Lower bounds from smaller clusters, for charges (+1, +2, −1, −1) of masses (1.5, 1, 1, 1) in a plane

Four point charges move in a continuous plane, with H = Σ pᵢ²/2mᵢ + Σᵢ<ⱼ qᵢqⱼ/rᵢⱼ and ħ = 1. Particles 1 to 4 have charges +1, +2, −1, −1 and masses 1.5, 1, 1, 1. E is the bottom of the spectrum, at zero total momentum, with identical particles symmetric in space. Labels such as 13 name groups of particles. Bound E by splitting H.

Bounds are rounded outwards (lower ones down, upper ones up). Gaps, and percentages of them, come from the printed numbers.

If H is split into pieces, E is at least the sum of their ground energies. An attraction −g/r with kinetic energy νk²/2, where the momentum k is conjugate to the separation, has the ground energy −2g²/ν. An isolated pair has ν = 1/mᵢ + 1/mⱼ:
attracting pairs | g | ν | energy alone
13, 14 | 1 | 5/3 | −1.2
23, 24 | 2 | 2 | −4

Drop the repulsions (12, 34) and divide each particle's kinetic energy equally among its attractions. Rounded down, the pairs get ν₁₃ = ν₁₄ = 5/6; ν₂₃ = ν₂₄ = 1, so E ≥ −2[2 × 1/(5/6) + 2 × 4/1] = −20.800. Better, particle 1 gives 0.5 to 13 and 0.5 to 14; 2 gives 0.5 to 23 and 0.5 to 24; 3 gives 0.28 to 13 and 0.72 to 23; 4 gives 0.28 to 14 and 0.72 to 24. Then ν₁₃ = ν₁₄ = 0.6133; ν₂₃ = ν₂₄ = 1.22, and E ≥ −2[2 × 1/0.6133 + 2 × 4/1.22] ≥ −19.637.

At zero total momentum p₁ can be eliminated, and any combination Σcₙpₙ with cⱼ − cᵢ = 1 (and c₁ = 0) is conjugate to the separation of i and j. A semidefinite program picks
k₁₃ = 0.64p₂ + p₃ + 0.5p₄, ν₁₃ = 0.964
k₁₄ = 0.64p₂ + 0.5p₃ + p₄, ν₁₄ = 0.964
k₂₃ = −0.51p₂ + 0.49p₃ − 0.18p₄, ν₂₃ = 1.665
k₂₄ = −0.51p₂ − 0.18p₃ + 0.49p₄, ν₂₄ = 1.665
To three decimals, Σνk² is 1.656p₂² + 1.659p₃² + 1.659p₄² + 1.324p₂·p₃ + 1.324p₂·p₄ + 1.341p₃·p₄, and twice the kinetic energy is 1.667p₂² + 1.667p₃² + 1.667p₄² + 1.333p₂·p₃ + 1.333p₂·p₄ + 1.333p₃·p₄. Unrounded, the latter minus the former is positive semidefinite. So E ≥ −2[2 × 1/0.964 + 2 × 4/1.665] ≥ −13.759.

A triple can also keep part of a repulsion. Each takes a positive part of the kinetic form, which fixes its three ν (rounded here, with their shares of the isolated values; the rest of each is spent in triples that lack that pair). Its energy is at least inf (hφ)/φ for its Hamiltonian h and any φ > 0 (Barta). Here log φ is a polynomial of 255 terms in compactified distances, and Bernstein expansions verify the infimum. With optimized shares:
234: potential −1.16/r₂₃ − 1.16/r₂₄ + 1/r₃₄, with ν₂₃ = 1.121 (56%), ν₂₄ = 1.121 (56%), ν₃₄ = 0.495 (25%). Its pair 23 alone would have −2.401, and the triple is above −3.0395.
123 (and likewise 124): potential −1/r₁₃ − 0.84/r₂₃ + 1/r₁₂, with ν₁₃ = 1.3088 (79%), ν₂₃ = 0.8594 (43%), ν₁₂ = 0.3526 (21%). Its pair 23 alone would have −1.642, and the triple is above −1.8272.
No attraction goes to 134. So E ≥ −3.0395 − 2 × 1.8272 ≥ −6.694.

From above, 200 correlated Gaussians give E ≤ −6.150, in ball arithmetic. Relative to that energy:
pieces | E ≥ | gap | seconds
pairs, equal shares | −20.800 | 238% | –
pairs, tuned shares | −19.637 | 219% | –
pairs, mixed momenta | −13.759 | 124% | 0.03
triples | −6.694 | 8.8% | 120
Thus −6.694 ≤ E ≤ −6.150, from the row for triples. Triples close 93% of the gap that pairs leave.

The rest is uncertified. The triples' own trial energies add up to −6.618, so up to about 14% of their gap comes from bounding them, and the rest from the splitting. With the repulsions dropped, the best triples would give about −13.2. In the Gaussian state the repulsion is 1.81 (12) and 1.85 (34), or 48% of the pairs' gap of 7.609. Each triple's mean in that state exceeds its bound. The last column is the loss, relative to |E|, of the best splitting without that triple and its copies.
triple | mean | excess, over all copies | loss without it
234 | −2.8363 | 0.2032 | 33%
123 (×2) | −1.6571 | 0.3402 | 61%

The relaxations' optimal ⟨1/r⟩, beside the Gaussian state's:
pairs | coupling | pairs' optimum | triples' optimum | Gaussians
12 | +2 | dropped | 1.0 | 0.907
13, 14 | −1 | 4.15 | 1.9 | 1.25
23, 24 | −2 | 4.80 | 3.3 | 3.37
34 | +1 | dropped | 1.5 | 1.85